Bounds on the lowest ²Σu⁺ and ⁴Σu⁺ levels of three electrons on charges 1, 3/2 and 1 (line, R = 1.25 bohr)

Three electrons move in the continuum around fixed point charges: X(1), X(2) and X(3) lie on a line in that order, with spacing R, where R = 1.25. In atomic units Ĥ = h₁ + h₂ + h₃ + 1/r₁₂ + 1/r₁₃ + 1/r₂₃, with h = −∇²/2 − 1/r_X(1) − (3/2)/r_X(2) − 1/r_X(3). Energies omit the Coulomb energy among the centres, 2·(3/2)/1.25 + 1/2.5 = 2.8. The point group is D∞h, of whose rotations about the z axis only multiples of 45° are used to sort the states. In each of the sectors ²Σu⁺ (transforming like z) and ⁴Σu⁺, the levels are E₀ ≤ E₁ ≤ …, with each multiplet counted once. Enclose E₀.

Bounds are rounded outwards (lower ones and ρ down, upper ones up). Percentage gaps come from the printed numbers.

The simplest bound unites the centres. With the hydrogen-like g_A = −∇²/2 − 3.5/r_A, h = (2/7)g_X(1) + (3/7)g_X(2) + (2/7)g_X(3), so dropping the repulsion and filling each g's shells gives at least −13.78125 for doublets (1s² 2s) and −9.1875 for quartets (1s 2s 2p). The states of h below −0.3 are counted by the eigenvalues above 1 of its Birman–Schwinger kernel. Expanding that in 1518 Sturmians, with a bound on the rest, shows that eigenvalue number 31 is at most 0.945, so there are only 30: 6×σg + 4×σu + 4×πu + 2×πg + 2×δg + δu + φu. Gaussian orbitals |i⟩ approximate those, and 3×σg + πg + δg + 2×πu + 2×σu more allow for correlation. Bounds on their residuals prove h ≥ Σ eᵢ|i⟩⟨i| − 0.3(1 − P), where P projects on all 43. These are the main ones used below, with their radius about the centre of charge, their mean inverse distance from each kind of centre (which shows where they sit) and their e:

orbital | √⟨r²⟩ | ⟨1/r_X(1)⟩ | ⟨1/r_X(2)⟩ | e
1σg | 1.02 | 0.83 | 1.59 | −2.6997
1σu | 1.68 | 0.93 | 0.74 | −1.6772
1πu | 2.07 | 0.52 | 0.63 | −1.1643
2σg | 2.42 | 0.58 | 0.77 | −1.1083
3σg | 2.9 | 0.50 | 0.44 | −0.7976
1πg | 3.2 | 0.39 | 0.38 | −0.6895
2σu | 4.0 | 0.36 | 0.34 | −0.6817
1δg | 3.6 | 0.32 | 0.34 | −0.6178
4σg | 5.0 | 0.27 | 0.34 | −0.5394
5σg | 5.9 | 0.25 | 0.23 | −0.4258
3σu | 5.1 | 0.24 | 0.24 | −0.3994
4σu | 7.2 | 0.20 | 0.20 | −0.3784

Without repulsion a configuration has its bare energy, the sum of its e. Bazley's projection restores part of the repulsion: by Cauchy–Schwarz, 1/r₁₂ is at least the operator that is (Q r₁₂ Q)⁻¹ on a set Q of orbital pairs and 0 elsewhere. One use of it is to split Ĥ into pairs, as half the sum of hᵢ + hⱼ + 2/rᵢⱼ. Each term is then above −3.360 (³Σu⁺) as a triplet and −3.790 (¹Σg⁺) as a singlet. That gives (3/4)(−3.360 − 3.790) ≥ −5.363 for doublets, which have on average 3/2 pairs of each kind, and (3/2)(−3.360) ≥ −5.040 for quartets, whose three pairs are all triplets. With the three projected repulsions kept together, a state with an electron outside P is only known to lie above the other two electrons' bound plus that electron's −0.3. That is a ceiling on the bounds, at −4.524 − 0.3 = −4.824 for doublets and −3.845 − 0.3 = −4.145 for quartets. With all pairs in Q, the sectors with the lowest bounds are:

sector | lowest configuration | bare | configurations | E₀ ≥
²Σu⁺ | (1σg)² 1σu | −2.6997 − 2.6997 − 1.6772 = −7.0766 | 1454 | −5.105
²Πu | (1σg)² 1πu | −2.6997 − 2.6997 − 1.1643 = −6.5637 | 2267 | ceiling
²Σg⁺ | (1σg)² 2σg | −2.6997 − 2.6997 − 1.1083 = −6.5077 | 1536 | ceiling
²Πg | (1σg)² 1πg | −2.6997 − 2.6997 − 0.6895 = −6.0889 | 2115 | ceiling
²Δg | (1σg)² 1δg | −2.6997 − 2.6997 − 0.6178 = −6.0172 | 1712 | ceiling
⁴Σu⁺ | 1σg 1σu 2σg | −2.6997 − 1.6772 − 1.1083 = −5.4852 | 638 | −4.195
⁴Πg | 1σg 1σu 1πu | −2.6997 − 1.6772 − 1.1643 = −5.5412 | 1020 | −4.165
⁴Πu | 1σg 1σu 1πg | −2.6997 − 1.6772 − 0.6895 = −5.0664 | 1050 | ceiling
⁴Σg⁺ | 1σg 1σu 2σu | −2.6997 − 1.6772 − 0.6817 = −5.0586 | 627 | ceiling
⁴Σg⁻ | 1σg (1πu)² | −2.6997 − 1.1643 − 1.1643 = −5.0283 | 534 | ceiling

The next bare energies in ²Σu⁺ are (1σg)² 2σu at −6.0811, (1σg)² 3σu at −5.7988 and (1σg)² 4σu at −5.7778. The next bare energies in ⁴Σu⁺ are 1σg 1σu 3σg at −5.1745, 1σg 1σu 4σg at −4.9163 and 1σg 1σu 5σg at −4.8027. With Q limited to pairs of the lowest orbitals (34 s in all), the ceiling and the first two levels' bounds are:

orbitals | ²Σu⁺ ceiling | E₀ ≥ | E₁ ≥ | ⁴Σu⁺ ceiling | E₀ ≥ | E₁ ≥
2 | −4.919 | −5.301 | −5.241 | −4.191 | −4.999 | −4.689
4 | −4.913 | −5.295 | −5.234 | −4.191 | −4.999 | −4.689
5 | −4.887 | −5.269 | −5.207 | −4.175 | −4.673 | −4.415
8 | −4.886 | −5.268 | −5.197 | −4.174 | −4.413 | −4.299
13 | −4.882 | −5.192 | −4.981 | −4.167 | −4.407 | −4.293
18 | −4.877 | −5.186 | −4.955 | −4.166 | −4.233 | −4.186
30 | −4.873 | −5.180 | ceiling | −4.163 | −4.229 | ceiling
37 | −4.864 | −5.161 | ceiling | −4.161 | −4.223 | ceiling
43 | −4.824 | −5.105 | ceiling | −4.145 | −4.195 | ceiling

For a normalized ψ of K symmetrized correlated Gaussians, λ = ⟨Ĥ⟩ is an upper bound and r = (Ĥ − λ)ψ is the residual. If λ < ρ ≤ E₁, then (Ĥ − E₀)(Ĥ − ρ) ≥ 0, which gives Temple's E₀ ≥ λ − ‖r‖²/(ρ − λ). Even with half its kinetic energy, h is certified to stay above −4. So with T the electrons' kinetic energy and any s > 0, Ĥ + c ≥ (T + s)/2 for c = 12 + s/2. Dividing the product by Ĥ + c discounts the residual's short wavelengths, and gives the weighted bound E₀ ≥ λ − μ(ρ + c)/(ρ − λ) for a certified μ ≥ 2⟨r|(T + s)⁻¹|r⟩. Both norms are rounded up far enough to cover the rounding of λ.

²Σu⁺ has ρ = −4.824, s = 2 and c = 13:

K | λ | ‖r‖² | μ | Temple's bound | weighted bound | seconds
2 | −4.865 | 3.60 | 0.318 | −92.7 | −68.279 | 0.2
4 | −4.965 | 2.59 | 0.140 | −23.4 | −13.084 | 0.5
8 | −5.018 | 2.02 | 0.0624 | −15.5 | −7.648 | 1
16 | −5.042 | 1.32 | 0.0260 | −11.10 | −6.018 | 2.6
32 | −5.050 | 0.857 | 0.00873 | −8.85 | −5.366 | 6.9
64 | −5.0537 | 0.463 | 0.00237 | −7.07 | −5.1381 | 24
128 | −5.0545 | 0.246 | 0.000510 | −6.13 | −5.0726 | 87

In the last row ρ − λ = 0.2305, so the weighted bound subtracts 0.000510·8.176/0.2305 ≤ 0.0181.

⁴Σu⁺ has ρ = −4.145, s = 2 and c = 13:

K | λ | ‖r‖² | μ | Temple's bound | weighted bound | seconds
2 | −4.018 | 2.41 | 0.219 | no bound | no bound | 0.2
4 | −4.116 | 2.28 | 0.110 | no bound | no bound | 0.4
8 | −4.155 | 1.66 | 0.0481 | −170.2 | −46.748 | 0.9
16 | −4.174 | 1.11 | 0.0212 | −42.5 | −10.648 | 2.4
32 | −4.182 | 0.636 | 0.00644 | −21.4 | −5.724 | 6.7
64 | −4.184 | 0.348 | 0.00152 | −13.11 | −4.530 | 23
128 | −4.1854 | 0.169 | 0.000311 | −8.37 | −4.2536 | 88

In the last row ρ − λ = 0.0404, so the weighted bound subtracts 0.000311·8.855/0.0404 ≤ 0.0682.

Here are the lower bounds together. In brackets is each one's gap to the best upper bound, relative to the ionization energy (the ion's ground energy, from a separate trial function, less this level's upper bound: −4.487 + 5.054 = 0.567 for ²Σu⁺) and the mean electron repulsion (1.136 for ⁴Σu⁺).

method | ²Σu⁺ | ⁴Σu⁺
united centres | −13.782 (1539%) | −9.188 (440%)
bare | −7.0766 (357%) | −5.4852 (114%)
pairs | −5.363 (54%) | −5.040 (75%)
Bazley, 43 orbitals | −5.105 (8.9%) | −4.195 (0.85%)
Temple | −6.13 (190%) | −8.37 (368%)
weighted | −5.0726 (3.2%) | −4.2536 (6.0%)
E₀ ∈ | [−5.0726, −5.0545] | [−4.195, −4.1854]

⁴Σu⁺ − ²Σu⁺ is in [0.8595, 0.8872], and the first row whose bound on ⁴Σu⁺ proves that order is "pairs". Adding 2.8 for the centres puts ²Σu⁺ below −2.254, at least 0.129 below separated centres with one 1s electron on a charge 3/2, one 1s electron on a charge 1 and one 1s electron on another charge 1 (−9/8 − 1/2 − 1/2 = −2.125), which is not the only way to break up. Adding 2.8 for the centres puts ⁴Σu⁺ above −1.395, at least 0.730 above separated centres with one 1s electron on a charge 3/2, one 1s electron on a charge 1 and one 1s electron on another charge 1. The lowest doublet is ²Σu⁺, as the same methods give at least −4.824 in every other sector. The lowest quartet is ⁴Σu⁺, as the same methods give ⁴Πg ≥ −4.165 and at least −4.145 in every other sector. The last trial functions have these means, which are not bounds (Σ runs over the electrons or their pairs, and equivalent centres are averaged):

state | kinetic energy | r₁₂ | Σ1/rᵢⱼ | Σ1/r_X(1) | Σ1/r_X(2)
²Σu⁺ | 2.857 | 2.21 | 1.763 | 2.386 | 3.269
⁴Σu⁺ | 2.761 | 3.31 | 1.136 | 2.053 | 2.650